Three-index inequalities that P, Q and G leave violated

Example 1: arsine with its As–H2, As–H3 and As–H4 bonds stretched to 2.00 Å, in 6-31G

Arsine (AsH₃, SMILES [AsH3]), with its As–H2, As–H3 and As–H4 bonds stretched from 1.50 to 2.00 Å. Its nuclei are fixed at these points, in Å:
As 0 0.097 0
H2 −0.811 −1.072 −1.405
H3 1.622 −1.072 0
H4 −0.811 −1.072 1.405
We keep 8 electrons in 19 localized RHF/6-31G orbitals, and freeze 28 core electrons. Filled in Hartree–Fock: 1 = s(As), 2 = σ(As–H2), 3 = σ(As–H3), 4 = σ(As–H4). Empty: 5 = σ*(As–H2), 6 = σ*(As–H3), 7 = σ*(As–H4). Outer (empty, and beyond the valence shells): 8–16 = s, px, py, pz, dxy, dyz, dz², dxz, dx²−y² on As; 17 = s on H2; 18 = s on H3; 19 = s on H4.

H is the Hamiltonian in these orbitals, defined by its integrals rounded to doubles, and E₀ is its lowest singlet energy, in this finite basis and not the continuum. Energies are in millihartree, measured from the Hartree–Fock energy, rounded to −2235.42897 hartree. Hartree–Fock means the solution that our iterations reach, which need not be the lowest. Bounds are proved, rounding errors included, and other numbers are only computed. The bounds are rounded outwards, and the windows between them come from the printed numbers. A solve can stop short of its optimum, usually by under 0.1 millihartree, so two solves of the same program can differ slightly.

A lower bound L comes from a semidefinite program that writes H − L as a sum of squares, plus terms that vanish at this electron number and spin. The P, Q and G conditions supply the squares O†O in which O is a sum of terms a_p a_q (P), of terms a†_p a†_q (Q), or of terms a†_p a_q and a constant (G). The T2′ condition supplies (C + u)†(C + u) + (C + v)(C + v)†, whose three-body parts cancel. Here C is a sum of cubic terms a†_p a_q a_r, and u and v are sums of single annihilators. The T1 condition supplies C†C + CC† with C a sum of terms a_p a_q a_r. For a singlet, T1 and T2′ each split by the spin of C, into a doublet and a quartet part. The quartet part of T2′ has no u or v, so it is plain T2. The dual program minimizes the energy over one- and two-electron density matrices that give the vanishing terms a zero mean and no allowed square a negative one. No real state need have these relaxed density matrices. A square's mean is a quadratic form in its coefficients, so each condition says that this form's matrix has no negative eigenvalue. To write it, we normal-order the terms with respect to Hartree–Fock, and count distinct products of spin-orbital operators as orthonormal.

An upper bound comes from a trial state, for which we try two or more choices of orbitals and starting point, suggested by a rough solve with the whole T2′ doublet, and keep the most promising. Apart from the bound, we compute the state's second-order perturbation correction, from a random sample of its terms if there are too many to sum.

A selected-CI trial state of about 500,000 determinants in localized orbitals gives E₀ ≤ −128.8, and second-order perturbation theory would lower its energy by less than 0.01. P, Q and G give E₀ ≥ −145.6, so the window between the bounds is 16.8 wide.

We show by hand that no state has the relaxed density matrices of P, Q and G. Any C that is cubic in creators and annihilators has {C†, C} = C†C + CC† ≥ 0, and this anticommutator is at most a two-electron operator. To find short C that violate it, we take the terms that weigh most in the lowest eigenvectors of the T1 and T2 matrices, up to 900 for each spin and symmetry, and run a beam search over sums of up to four of them. Here are a few, picked for both violation and variety, with their coefficients rounded to integers. Spin orbitals are written as an orbital's number and a spin, n is a†a, and means are in thousandths. Everything is real, so ⟨{B†, A}⟩ = ⟨{A†, B}⟩.

Inequality 1 is of type T1, on 1 = s(As), 3 = σ(As–H3) and 6 = σ*(As–H3).
Let A = a6↑ a3↑ a3↓ and B = a6↑ a1↑ a1↓.
{A†, A} = 1 − n3↑ − n6↑ − n3↓ + n3↑ n6↑ + n3↑ n3↓ + n3↓ n6↑
{B†, B} = 1 − n1↑ − n6↑ − n1↓ + n1↑ n6↑ + n1↑ n1↓ + n1↓ n6↑
{A†, B} = a†3↑ a†3↓ a1↓ a1↑
operator | trial state | relaxed
n3↑ | 947.97 | 942.88
n6↑ | 54.25 | 59.83
n3↓ | 947.97 | 942.88
n3↑ n6↑ | 6.36 | 6.47
n3↑ n3↓ | 940.27 | 935.04
n3↓ n6↑ | 7.03 | 6.24
a†3↑ a†3↓ a1↓ a1↑ | 8.78 | 13.43
n1↑ | 980.21 | 970.58
n1↓ | 980.21 | 970.58
n1↑ n6↑ | 48.41 | 44.89
n1↑ n1↓ | 968.92 | 962.23
n1↓ n6↑ | 48.88 | 45.10
At the relaxed density matrices:
⟨{A†, A}⟩ = 1000 − 942.88 − 59.83 − 942.88 + 6.47 + 935.04 + 6.24 = 2.16
⟨{B†, B}⟩ = 1000 − 970.58 − 59.83 − 970.58 + 44.89 + 962.23 + 45.10 = 51.23
⟨{A†, B}⟩ = 13.43
Take C = 4A − B. Then ⟨{C†, C}⟩ = 16·2.16 + 51.23 − 8·13.43 = −21.65.
That is negative, where the trial state gives 36.82. Imposing T1 on these triples of orbitals, with every choice of spins, raises the lower bound by 0.02.

Inequality 2 is of type T2, on 2 = σ(As–H2), 3 = σ(As–H3), 5 = σ*(As–H2) and 6 = σ*(As–H3).
Let A = a†6↓ a5↓ a6↑ and B = a†3↑ a6↑ a2↑.
{A†, A} = n6↓ + n5↓ n6↑ − n6↑ n6↓ − n5↓ n6↓
{B†, B} = n3↑ − n2↑ n3↑ + n2↑ n6↑ − n3↑ n6↑
{A†, B} = −a†3↑ a†5↓ a6↓ a2↑
operator | trial state | relaxed
n6↓ | 54.25 | 59.83
n5↓ n6↑ | 3.98 | 12.67
n6↑ n6↓ | 49.64 | 56.95
n5↓ n6↓ | 2.87 | 12.58
a†3↑ a†5↓ a6↓ a2↑ | −9.38 | −18.32
n3↑ | 947.97 | 942.88
n2↑ n3↑ | 898.81 | 894.29
n2↑ n6↑ | 50.62 | 49.12
n3↑ n6↑ | 6.36 | 6.47
At the relaxed density matrices:
⟨{A†, A}⟩ = 59.83 + 12.67 − 56.95 − 12.58 = 2.97
⟨{B†, B}⟩ = 942.88 − 894.29 + 49.12 − 6.47 = 91.24
⟨{A†, B}⟩ = 18.32
Take C = 5A − B. Then ⟨{C†, C}⟩ = 25·2.97 + 91.24 − 10·18.32 = −17.71.
That is negative, where the trial state gives 142.62. Imposing T2′ on these triples of orbitals, with every choice of spins and any u and v, raises the lower bound by 0.10.

Inequality 3 is of type T2, on 2 = σ(As–H2), 3 = σ(As–H3), 5 = σ*(As–H2) and 6 = σ*(As–H3).
Let A = a†6↓ a6↑ a3↑, B = a†5↓ a5↑ a3↑ and D = a†5↓ a6↑ a2↑.
{A†, A} = n6↓ + n3↑ n6↑ − n3↑ n6↓ − n6↑ n6↓
{B†, B} = n5↓ + n3↑ n5↑ − n3↑ n5↓ − n5↑ n5↓
{D†, D} = n5↓ + n2↑ n6↑ − n2↑ n5↓ − n5↓ n6↑
{A†, B} = −a†6↑ a†5↓ a6↓ a5↑
{A†, D} = −a†3↑ a†5↓ a6↓ a2↑
{B†, D} = a†3↑ a†5↑ a6↑ a2↑
operator | trial state | relaxed
n6↓ | 54.2 | 59.8
n3↑ n6↑ | 6.4 | 6.5
n3↑ n6↓ | 7.0 | 6.2
n6↑ n6↓ | 49.6 | 57.0
a†6↑ a†5↓ a6↓ a5↑ | 1.1 | 0.1
a†3↑ a†5↓ a6↓ a2↑ | −9.4 | −18.3
n5↓ | 54.3 | 59.9
n3↑ n5↑ | 50.6 | 49.2
n3↑ n5↓ | 50.8 | 49.4
n5↑ n5↓ | 49.7 | 57.0
a†3↑ a†5↑ a6↑ a2↑ | −9.5 | −15.1
n2↑ n6↑ | 50.6 | 49.1
n2↑ n5↓ | 7.0 | 6.2
n5↓ n6↑ | 4.0 | 12.7
At the relaxed density matrices:
⟨{A†, A}⟩ = 59.8 + 6.5 − 6.2 − 57.0 = 3.1
⟨{B†, B}⟩ = 59.9 + 49.2 − 49.4 − 57.0 = 2.7
⟨{D†, D}⟩ = 59.9 + 49.1 − 6.2 − 12.7 = 90.1
⟨{A†, B}⟩ = −0.1
⟨{A†, D}⟩ = 18.3
⟨{B†, D}⟩ = −15.1
Take C = 3A − 3B − D. Then ⟨{C†, C}⟩ = 9·3.1 + 9·2.7 + 90.1 + 18·0.1 − 6·18.3 − 6·15.1 = −56.3.
That is negative, where the trial state gives 75.9. Imposing T2′ on these triples of orbitals, with every choice of spins and any u and v, raises the lower bound by 0.07.

Inequality 4 is of type T2, on 2 = σ(As–H2), 4 = σ(As–H4), 5 = σ*(As–H2) and 7 = σ*(As–H4).
Let A = a†7↓ a2↓ a7↑, B = a†5↓ a2↓ a5↑ and D = a†7↓ a4↓ a5↑.
{A†, A} = n7↓ + n2↓ n7↑ − n7↑ n7↓ − n2↓ n7↓
{B†, B} = n5↓ + n2↓ n5↑ − n5↑ n5↓ − n2↓ n5↓
{D†, D} = n7↓ + n4↓ n5↑ − n5↑ n7↓ − n4↓ n7↓
{A†, B} = −a†7↑ a†5↓ a7↓ a5↑
{A†, D} = a†7↑ a†2↓ a4↓ a5↑
{B†, D} = −a†2↓ a†7↓ a5↓ a4↓
operator | trial state | relaxed
n7↓ | 54.3 | 59.9
n2↓ n7↑ | 50.8 | 49.4
n7↑ n7↓ | 49.7 | 57.0
n2↓ n7↓ | 50.6 | 49.1
a†7↑ a†5↓ a7↓ a5↑ | 1.1 | 0.1
a†7↑ a†2↓ a4↓ a5↑ | −9.4 | −18.3
n5↓ | 54.3 | 59.9
n2↓ n5↑ | 7.0 | 6.2
n5↑ n5↓ | 49.7 | 57.0
n2↓ n5↓ | 6.4 | 6.5
a†2↓ a†7↓ a5↓ a4↓ | −9.5 | −15.0
n4↓ n5↑ | 50.8 | 49.4
n5↑ n7↓ | 4.0 | 12.7
n4↓ n7↓ | 6.4 | 6.5
At the relaxed density matrices:
⟨{A†, A}⟩ = 59.9 + 49.4 − 57.0 − 49.1 = 3.2
⟨{B†, B}⟩ = 59.9 + 6.2 − 57.0 − 6.5 = 2.6
⟨{D†, D}⟩ = 59.9 + 49.4 − 12.7 − 6.5 = 90.1
⟨{A†, B}⟩ = −0.1
⟨{A†, D}⟩ = −18.3
⟨{B†, D}⟩ = 15.0
Take C = 3A − 3B + D. Then ⟨{C†, C}⟩ = 9·3.2 + 9·2.6 + 90.1 + 18·0.1 − 6·18.3 − 6·15.0 = −55.7.
That is negative, where the trial state gives 91.1. Imposing T2′ on these triples of orbitals, with every choice of spins and any u and v, raises the lower bound by 0.07.

Inequality 5 is of type T2, on 2 = σ(As–H2), 3 = σ(As–H3), 4 = σ(As–H4), 5 = σ*(As–H2), 6 = σ*(As–H3) and 7 = σ*(As–H4).
Let A = a†5↓ a5↑ a2↑, B = a†6↓ a6↑ a2↑, D = a†6↓ a5↑ a3↑ and F = a†7↓ a5↑ a4↑.
{A†, A} = n5↓ + n2↑ n5↑ − n2↑ n5↓ − n5↑ n5↓
{B†, B} = n6↓ + n2↑ n6↑ − n2↑ n6↓ − n6↑ n6↓
{D†, D} = n6↓ + n3↑ n5↑ − n3↑ n6↓ − n5↑ n6↓
{F†, F} = n7↓ + n4↑ n5↑ − n4↑ n7↓ − n5↑ n7↓
{A†, B} = −a†5↑ a†6↓ a5↓ a6↑
{A†, D} = −a†2↑ a†6↓ a5↓ a3↑
{A†, F} = −a†2↑ a†7↓ a5↓ a4↑
{B†, D} = a†2↑ a†6↑ a5↑ a3↑
{B†, F} = 0
{D†, F} = −a†3↑ a†7↓ a6↓ a4↑
operator | trial state | relaxed
n5↓ | 54.27 | 59.86
n2↑ n5↑ | 6.36 | 6.48
n2↑ n5↓ | 7.03 | 6.24
n5↑ n5↓ | 49.67 | 56.97
a†5↑ a†6↓ a5↓ a6↑ | 1.11 | 0.09
a†2↑ a†6↓ a5↓ a3↑ | −9.38 | −18.32
a†2↑ a†7↓ a5↓ a4↑ | −9.38 | −18.32
n6↓ | 54.25 | 59.83
n2↑ n6↑ | 50.62 | 49.12
n2↑ n6↓ | 50.73 | 49.40
n6↑ n6↓ | 49.64 | 56.95
a†2↑ a†6↑ a5↑ a3↑ | −9.54 | −15.05
n3↑ n5↑ | 50.64 | 49.15
n3↑ n6↓ | 7.03 | 6.24
n5↑ n6↓ | 3.98 | 12.67
a†3↑ a†7↓ a6↓ a4↑ | −9.38 | −18.31
n7↓ | 54.27 | 59.86
n4↑ n5↑ | 50.64 | 49.14
n4↑ n7↓ | 7.03 | 6.24
n5↑ n7↓ | 3.98 | 12.68
At the relaxed density matrices:
⟨{A†, A}⟩ = 59.86 + 6.48 − 6.24 − 56.97 = 3.13
⟨{B†, B}⟩ = 59.83 + 49.12 − 49.40 − 56.95 = 2.60
⟨{D†, D}⟩ = 59.83 + 49.15 − 6.24 − 12.67 = 90.07
⟨{F†, F}⟩ = 59.86 + 49.14 − 6.24 − 12.68 = 90.08
⟨{A†, B}⟩ = −0.09
⟨{A†, D}⟩ = 18.32
⟨{A†, F}⟩ = 18.32
⟨{B†, D}⟩ = −15.05
⟨{D†, F}⟩ = 18.31
Take C = 5A − 3B − D − F. Then ⟨{C†, C}⟩ = 25·3.13 + 9·2.60 + 90.07 + 90.08 + 30·0.09 − 10·18.32 − 10·18.32 − 6·15.05 + 2·18.31 = −135.58.
That is negative, where the trial state gives 133.75. Imposing T2′ on these triples of orbitals, with every choice of spins and any u and v, raises the lower bound by 0.13.

Now we try longer operators. For each condition below we find the lowest eigenvector of its whole matrix at the relaxed density matrices of P, Q and G. We rank its cubic terms by their squared coefficient times their diagonal element's height above that eigenvalue. We take the highest, with every choice of spins on the same orbitals, and impose the condition on those alone, with any u and v for T2′. The eigenvalues are those of that smaller matrix, in thousandths. A negative eigenvalue is a violation, and any above −0.05 is shown as 0.

T1 quartet:
cubic terms | lowest eigenvalue | fifth | E₀ ≥ | gain
10 | −1.7 | 0 | −145.6 | 0.0
30 | −2.5 | 0 | −145.5 | 0.1
100 | −2.7 | −1.1 | −145.4 | 0.2
300 | −2.7 | −1.7 | −145.3 | 0.3
969 (all) | −2.7 | −2.0 | −145.2 | 0.4

T2′ doublet:
cubic terms | lowest eigenvalue | fifth | E₀ ≥ | gain
11 | 0 | 0 | −145.6 | 0.0
39 | −7.5 | 0 | −145.4 | 0.2
145 | −14.8 | −7.7 | −143.8 | 1.8
417 | −20.3 | −15.1 | −138.7 | 6.9
1330 | −22.4 | −20.0 | −133.3 | 12.3
3709 | −22.7 | −21.4 | −130.1 | 15.5
6859 (all) | −22.7 | −21.5 | −129.5 | 16.1

Example 2: arsine with its As–H4 bond stretched to 2.00 Å, in 6-31G

The definitions and methods carry over from above, with every symbol now referring to this example.

Arsine (AsH₃, SMILES [AsH3]), with its As–H4 bond stretched from 1.50 to 2.00 Å. Its nuclei are fixed at these points, in Å:
As −0.051 0.064 0
H2 −0.129 −0.998 1.051
H3 −0.129 −0.998 −1.051
H4 1.941 −0.119 0
We keep 8 electrons in 19 localized RHF/6-31G orbitals, and freeze 28 core electrons. Filled in Hartree–Fock: 1 = sp(As), 2 = σ(As–H2), 3 = σ(As–H3), 4 = σ(As–H4). Empty: 5 = σ*(As–H2), 6 = σ*(As–H3), 7 = σ*(As–H4). Outer (empty, and beyond the valence shells): 8–16 = s, px, py, pz, dxy, dyz, dz², dxz, dx²−y² on As; 17 = s on H2; 18 = s on H3; 19 = s on H4.

Energies are in millihartree, measured from the Hartree–Fock energy, rounded to −2235.51132 hartree.

A selected-CI trial state of about 200,000 determinants in natural orbitals gives E₀ ≤ −98.5, and second-order perturbation theory would lower its energy by 0.02. P, Q and G give E₀ ≥ −114.3, so the window between the bounds is 15.8 wide.

Inequality 1 is of type T1, on 1 = sp(As), 2 = σ(As–H2), 3 = σ(As–H3), 5 = σ*(As–H2) and 6 = σ*(As–H3).
Let A = a5↑ a2↑ a1↑ and B = a6↑ a3↑ a1↑.
{A†, A} = 1 − n1↑ − n2↑ − n5↑ + n1↑ n2↑ + n1↑ n5↑ + n2↑ n5↑
{B†, B} = 1 − n1↑ − n3↑ − n6↑ + n1↑ n3↑ + n1↑ n6↑ + n3↑ n6↑
{A†, B} = a†2↑ a†5↑ a6↑ a3↑
operator | trial state | relaxed
n1↑ | 983.48 | 974.80
n2↑ | 982.86 | 980.07
n5↑ | 17.60 | 20.96
n1↑ n2↑ | 966.89 | 961.69
n1↑ n5↑ | 13.99 | 10.89
n2↑ n5↑ | 4.13 | 3.54
a†2↑ a†5↑ a6↑ a3↑ | −0.33 | −1.09
n3↑ | 982.86 | 980.07
n6↑ | 17.61 | 20.96
n1↑ n3↑ | 966.89 | 961.69
n1↑ n6↑ | 13.99 | 10.89
n3↑ n6↑ | 4.13 | 3.53
At the relaxed density matrices:
⟨{A†, A}⟩ = 1000 − 974.80 − 980.07 − 20.96 + 961.69 + 10.89 + 3.54 = 0.29
⟨{B†, B}⟩ = 1000 − 974.80 − 980.07 − 20.96 + 961.69 + 10.89 + 3.53 = 0.28
⟨{A†, B}⟩ = −1.09
Take C = A + B. Then ⟨{C†, C}⟩ = 0.29 + 0.28 − 2·1.09 = −1.61.
That is negative, where the trial state gives 1.47. Imposing T1 on these triples of orbitals, with every choice of spins, raises the lower bound by 0.03.

Inequality 2 is of type T1, on 1 = sp(As), 4 = σ(As–H4) and 7 = σ*(As–H4).
Let A = a7↑ a4↑ a4↓ and B = a7↑ a1↑ a1↓.
{A†, A} = 1 − n4↑ − n7↑ − n4↓ + n4↑ n7↑ + n4↑ n4↓ + n4↓ n7↑
{B†, B} = 1 − n1↑ − n7↑ − n1↓ + n1↑ n7↑ + n1↑ n1↓ + n1↓ n7↑
{A†, B} = a†4↑ a†4↓ a1↓ a1↑
operator | trial state | relaxed
n4↑ | 950.59 | 946.15
n7↑ | 51.47 | 56.05
n4↓ | 950.59 | 946.15
n4↑ n7↑ | 5.73 | 5.85
n4↑ n4↓ | 943.92 | 939.33
n4↓ n7↑ | 6.72 | 6.29
a†4↑ a†4↓ a1↓ a1↑ | 8.89 | 13.37
n1↑ | 983.48 | 974.80
n1↓ | 983.48 | 974.80
n1↑ n7↑ | 45.88 | 42.00
n1↑ n1↓ | 975.77 | 968.73
n1↓ n7↑ | 46.29 | 41.90
At the relaxed density matrices:
⟨{A†, A}⟩ = 1000 − 946.15 − 56.05 − 946.15 + 5.85 + 939.33 + 6.29 = 3.12
⟨{B†, B}⟩ = 1000 − 974.80 − 56.05 − 974.80 + 42.00 + 968.73 + 41.90 = 46.98
⟨{A†, B}⟩ = 13.37
Take C = 4A − B. Then ⟨{C†, C}⟩ = 16·3.12 + 46.98 − 8·13.37 = −10.06.
That is negative, where the trial state gives 37.91. Imposing T1 on these triples of orbitals, with every choice of spins, raises the lower bound by less than 0.01.

Inequality 3 is of type T2, on 2 = σ(As–H2), 4 = σ(As–H4), 5 = σ*(As–H2), 6 = σ*(As–H3) and 7 = σ*(As–H4).
Let A = a†5↓ a5↑ a2↑, B = a†6↓ a5↑ a2↑ and D = a†7↓ a5↑ a4↑.
{A†, A} = n5↓ + n2↑ n5↑ − n2↑ n5↓ − n5↑ n5↓
{B†, B} = n6↓ + n2↑ n5↑ − n2↑ n6↓ − n5↑ n6↓
{D†, D} = n7↓ + n4↑ n5↑ − n4↑ n7↓ − n5↑ n7↓
{A†, B} = a†6↓ a5↓ − n2↑ a†6↓ a5↓ − n5↑ a†6↓ a5↓
{A†, D} = −a†2↑ a†7↓ a5↓ a4↑
{B†, D} = −a†2↑ a†7↓ a6↓ a4↑
operator | trial state | relaxed
n5↓ | 17.60 | 20.96
n2↑ n5↑ | 4.13 | 3.54
n2↑ n5↓ | 4.64 | 3.68
n5↑ n5↓ | 14.74 | 19.41
a†6↓ a5↓ | −2.61 | −2.97
n2↑ a†6↓ a5↓ | −1.98 | −2.54
n5↑ a†6↓ a5↓ | −1.39 | −1.66
a†2↑ a†7↓ a5↓ a4↑ | −4.39 | −9.54
n6↓ | 17.61 | 20.96
n2↑ n6↓ | 16.84 | 15.94
n5↑ n6↓ | 0.94 | 5.79
a†2↑ a†7↓ a6↓ a4↑ | −0.01 | 1.70
n7↓ | 51.47 | 56.05
n4↑ n5↑ | 16.20 | 14.82
n4↑ n7↓ | 6.72 | 6.29
n5↑ n7↓ | 1.56 | 7.39
At the relaxed density matrices:
⟨{A†, A}⟩ = 20.96 + 3.54 − 3.68 − 19.41 = 1.41
⟨{B†, B}⟩ = 20.96 + 3.54 − 15.94 − 5.79 = 2.77
⟨{D†, D}⟩ = 56.05 + 14.82 − 6.29 − 7.39 = 57.19
⟨{A†, B}⟩ = −2.97 + 2.54 + 1.66 = 1.23
⟨{A†, D}⟩ = 9.54
⟨{B†, D}⟩ = −1.70
Take C = 5A − 2B − D. Then ⟨{C†, C}⟩ = 25·1.41 + 4·2.77 + 57.19 − 20·1.23 − 10·9.54 − 4·1.70 = −23.28.
That is negative, where the trial state gives 74.92. Imposing T2′ on these triples of orbitals, with every choice of spins and any u and v, raises the lower bound by 0.02.

Inequality 4 is of type T2, on 2 = σ(As–H2), 4 = σ(As–H4), 5 = σ*(As–H2) and 7 = σ*(As–H4).
Let A = a†5↓ a7↓ a5↑, B = a†2↑ a5↑ a4↑ and D = a†2↓ a4↓ a5↑.
{A†, A} = n5↓ − n5↑ n5↓ + n5↑ n7↓ − n5↓ n7↓
{B†, B} = n2↑ − n2↑ n4↑ − n2↑ n5↑ + n4↑ n5↑
{D†, D} = n2↓ − n2↓ n5↑ + n4↓ n5↑ − n2↓ n4↓
{A†, B} = −a†2↑ a†7↓ a5↓ a4↑
{A†, D} = a†2↓ a†7↓ a5↓ a4↓
{B†, D} = −a†4↑ a†2↓ a4↓ a2↑
operator | trial state | relaxed
n5↓ | 17.60 | 20.96
n5↑ n5↓ | 14.74 | 19.41
n5↑ n7↓ | 1.56 | 7.39
n5↓ n7↓ | 0.88 | 7.25
a†2↑ a†7↓ a5↓ a4↑ | −4.39 | −9.54
a†2↓ a†7↓ a5↓ a4↓ | −4.74 | −7.61
n2↑ | 982.86 | 980.07
n2↑ n4↑ | 934.52 | 931.12
n2↑ n5↑ | 4.13 | 3.54
n4↑ n5↑ | 16.20 | 14.82
a†4↑ a†2↓ a4↓ a2↑ | 0.77 | 1.26
n2↓ | 982.86 | 980.07
n2↓ n5↑ | 4.64 | 3.68
n4↓ n5↑ | 16.26 | 14.83
n2↓ n4↓ | 934.52 | 931.12
At the relaxed density matrices:
⟨{A†, A}⟩ = 20.96 − 19.41 + 7.39 − 7.25 = 1.69
⟨{B†, B}⟩ = 980.07 − 931.12 − 3.54 + 14.82 = 60.23
⟨{D†, D}⟩ = 980.07 − 3.68 + 14.83 − 931.12 = 60.10
⟨{A†, B}⟩ = 9.54
⟨{A†, D}⟩ = −7.61
⟨{B†, D}⟩ = −1.26
Take C = 8A − B + D. Then ⟨{C†, C}⟩ = 64·1.69 + 60.23 + 60.10 − 16·9.54 − 16·7.61 + 2·1.26 = −43.39.
That is negative, where the trial state gives 202.39. Imposing T2′ on these triples of orbitals, with every choice of spins and any u and v, raises the lower bound by 0.04.

Inequality 5 is of type T1, on 1 = sp(As), 2 = σ(As–H2), 3 = σ(As–H3), 4 = σ(As–H4), 5 = σ*(As–H2), 6 = σ*(As–H3), 7 = σ*(As–H4) and 9 = outer px(As).
Let A = a7↑ a4↑ a1↑, B = a5↑ a2↑ a1↑, D = a6↑ a3↑ a1↑ and F = a9↑ a4↑ a1↑.
{A†, A} = 1 − n1↑ − n4↑ − n7↑ + n1↑ n4↑ + n1↑ n7↑ + n4↑ n7↑
{B†, B} = 1 − n1↑ − n2↑ − n5↑ + n1↑ n2↑ + n1↑ n5↑ + n2↑ n5↑
{D†, D} = 1 − n1↑ − n3↑ − n6↑ + n1↑ n3↑ + n1↑ n6↑ + n3↑ n6↑
{F†, F} = 1 − n1↑ − n4↑ − n9↑ + n1↑ n4↑ + n1↑ n9↑ + n4↑ n9↑
{A†, B} = a†4↑ a†7↑ a5↑ a2↑
{A†, D} = a†4↑ a†7↑ a6↑ a3↑
{A†, F} = −a†7↑ a9↑ + n1↑ a†7↑ a9↑ + n4↑ a†7↑ a9↑
{B†, D} = a†2↑ a†5↑ a6↑ a3↑
{B†, F} = a†2↑ a†5↑ a9↑ a4↑
{D†, F} = a†3↑ a†6↑ a9↑ a4↑
operator | trial state | relaxed
n1↑ | 983.5 | 974.8
n4↑ | 950.6 | 946.1
n7↑ | 51.5 | 56.0
n1↑ n4↑ | 935.1 | 929.1
n1↑ n7↑ | 45.9 | 42.0
n4↑ n7↑ | 5.7 | 5.9
a†4↑ a†7↑ a5↑ a2↑ | −0.3 | −0.8
a†4↑ a†7↑ a6↑ a3↑ | −0.3 | −0.8
a†7↑ a9↑ | −2.6 | −2.9
n1↑ a†7↑ a9↑ | −1.7 | −1.1
n4↑ a†7↑ a9↑ | −0.8 | −0.5
n2↑ | 982.9 | 980.1
n5↑ | 17.6 | 21.0
n1↑ n2↑ | 966.9 | 961.7
n1↑ n5↑ | 14.0 | 10.9
n2↑ n5↑ | 4.1 | 3.5
a†2↑ a†5↑ a6↑ a3↑ | −0.3 | −1.1
a†2↑ a†5↑ a9↑ a4↑ | 0.1 | 0.4
n3↑ | 982.9 | 980.1
n6↑ | 17.6 | 21.0
n1↑ n3↑ | 966.9 | 961.7
n1↑ n6↑ | 14.0 | 10.9
n3↑ n6↑ | 4.1 | 3.5
a†3↑ a†6↑ a9↑ a4↑ | 0.1 | 0.4
n9↑ | 2.0 | 3.5
n1↑ n9↑ | 1.2 | 1.4
n4↑ n9↑ | 0.7 | 0.8
At the relaxed density matrices:
⟨{A†, A}⟩ = 1000 − 974.8 − 946.1 − 56.0 + 929.1 + 42.0 + 5.9 = 0.1
⟨{B†, B}⟩ = 1000 − 974.8 − 980.1 − 21.0 + 961.7 + 10.9 + 3.5 = 0.2
⟨{D†, D}⟩ = 1000 − 974.8 − 980.1 − 21.0 + 961.7 + 10.9 + 3.5 = 0.2
⟨{F†, F}⟩ = 1000 − 974.8 − 946.1 − 3.5 + 929.1 + 1.4 + 0.8 = 6.9
⟨{A†, B}⟩ = −0.8
⟨{A†, D}⟩ = −0.8
⟨{A†, F}⟩ = 2.9 − 1.1 − 0.5 = 1.3
⟨{B†, D}⟩ = −1.1
⟨{B†, F}⟩ = 0.4
⟨{D†, F}⟩ = 0.4
Take C = 3A + 3B + 3D − F. Then ⟨{C†, C}⟩ = 9·0.1 + 9·0.2 + 9·0.2 + 6.9 − 18·0.8 − 18·0.8 − 6·1.3 − 18·1.1 − 6·0.4 − 6·0.4 = −49.8.
That is negative, where the trial state gives 10.8. Imposing T1 on these triples of orbitals, with every choice of spins, raises the lower bound by 0.20.

Now we try longer operators.

T1 doublet:
cubic terms | lowest eigenvalue | fifth | E₀ ≥ | gain
14 | −1.9 | 0 | −114.2 | 0.1
39 | −4.8 | −0.1 | −113.9 | 0.4
134 | −7.6 | −2.8 | −112.8 | 1.5
401 | −8.6 | −4.8 | −110.9 | 3.4
1222 | −8.8 | −5.8 | −109.2 | 5.1
2280 (all) | −8.8 | −6.3 | −107.7 | 6.6

T1 quartet:
cubic terms | lowest eigenvalue | fifth | E₀ ≥ | gain
10 | −2.4 | 0 | −114.0 | 0.3
30 | −2.8 | 0 | −113.9 | 0.4
100 | −3.0 | −0.6 | −113.6 | 0.7
300 | −3.0 | −1.1 | −113.5 | 0.8
969 (all) | −3.0 | −1.6 | −113.3 | 1.0

T2 quartet:
cubic terms | lowest eigenvalue | fifth | E₀ ≥ | gain
10 | 0 | 0 | −114.3 | 0.0
30 | −3.5 | 0 | −114.1 | 0.2
100 | −6.5 | −2.2 | −112.9 | 1.4
300 | −7.5 | −4.5 | −111.0 | 3.3
1000 | −7.8 | −5.6 | −108.7 | 5.6
3249 (all) | −7.8 | −5.9 | −106.6 | 7.7

T2′ doublet:
cubic terms | lowest eigenvalue | fifth | E₀ ≥ | gain
15 | 0 | 0 | −114.3 | 0.0
51 | −4.5 | 0 | −114.1 | 0.2
159 | −11.8 | −3.6 | −112.0 | 2.3
453 | −15.6 | −8.5 | −107.5 | 6.8
1385 | −17.1 | −12.4 | −102.7 | 11.6
3597 | −17.3 | −13.7 | −99.6 | 14.7
6859 (all) | −17.3 | −14.8 | −98.9 | 15.4